An interlayer exciton

The carriers' planes are d = 1 apart, so v = 1/√(r² + 1). In excitonic units the relative motion in the continuum plane has H = −½∇² + V, with V = −v. Enclose E, the third level with angular momentum m = 0.

Bounds are rounded outwards (lower ones down, upper ones up), and coefficients so as to lower each tangent and raise the parabola. Gaps and percentages come from the printed numbers.

Near 0, v ≈ 1 − 0.5r², and far out v ≈ 1/r − 0.5/r³. Since V ≥ −1/r, the Coulomb level with two nodes, n = 5/2, gives E ≥ −1²/(2·2.5²) = −2/25. V is convex in 1/r, so it lies above its tangent at r = 6.4, −0.0037 − 0.9645/r. Hence E ≥ −0.0037 − 0.9645²/(2·2.5²) ≥ −0.0782. V is concave in r², so it lies below the parabola −0.05992 + 0.00003193r² that touches at r = 25. Its frequency is ω = √0.00006386, so E ≤ −0.05992 + 5ω ≤ −0.01996.

Some values, each from the unrounded v:
r | r·v | V | tangent | parabola
0.4 | 0.371 | −0.928 | −2.41 | −0.0599
1 | 0.707 | −0.707 | −0.968 | −0.0599
3 | 0.949 | −0.316 | −0.325 | −0.0596
7 | 0.990 | −0.141 | −0.141 | −0.0584
10 | 0.995 | −0.0995 | −0.100 | −0.0567
20 | 0.999 | −0.0499 | −0.0519 | −0.0471
30 | 0.999 | −0.0333 | −0.0359 | −0.0312
70 | 1.00 | −0.0143 | −0.0175 | 0.0965

Temple's E ≥ ⟨H⟩ − variance/(ρ − ⟨H⟩) needs a floor ρ under all but three levels of m = 0. The tangent at r = 12, with n = 7/2, gives −0.00058 − 0.9897²/(2·3.5²) ≥ −0.04056. That is used as ρ.

Lehmann's and Ritz's bounds from (1 + αr)exp(−αr), with a geometric sequence of α chosen afresh in each row. The moments (uncertified) are Ritz's, and the variance is that of the mixture with the highest Temple bound. Gaps are relative to the binding at the best upper bound.
functions | first α | ratio | ⟨r⟩ | ⟨v⟩ | variance | lower | upper | gap/binding | seconds, given the α
3 | 0.28 | 1.3 | 13.8 | 0.0968 | 5.8e-5 | −0.0589 | −0.0547 | 0.077 | 0.2
4 | 0.3 | 1.2 | 13.6 | 0.0994 | 5.6e-5 | −0.0587 | −0.0547 | 0.073 | 0.05
5 | 0.09 | 2 | 14.4 | 0.0959 | 2.4e-5 | −0.0561 | −0.0544 | 0.031 | 0.05
7 | 0.3 | 1.3 | 13.6 | 0.0992 | 2.4e-6 | −0.05493 | −0.05478 | 0.0027 | 0.07
10 | 0.3 | 1.2 | 13.7 | 0.0988 | 6.5e-8 | −0.0548031 | −0.0547984 | 8.6e-5 | 0.09
14 | 0.3 | 1.2 | 13.7 | 0.0988 | 1.5e-10 | −0.0547985086 | −0.0547984986 | 1.8e-7 | 0.1

So −0.0547985086 ≤ E ≤ −0.0547984986. Half of the variance comes from r < 0.23 with three functions, and from r < 0.39 with 14. Relative to the binding energy, the earlier lower bounds fall short of the best upper one by 46% (Coulomb) and 43% (tangent).

Varying d:
d | tangent | parabola | lower | upper
0.35 | −0.0798 | −0.01998 | −0.064768 | −0.064766
0.7 | −0.0792 | −0.01997 | −0.058496 | −0.058490
1 | −0.0782 | −0.01996 | −0.054799 | −0.054798
1.4 | −0.0766 | −0.01992 | −0.051059 | −0.051053
2.8 | −0.0695 | −0.01974 | −0.042678 | −0.042674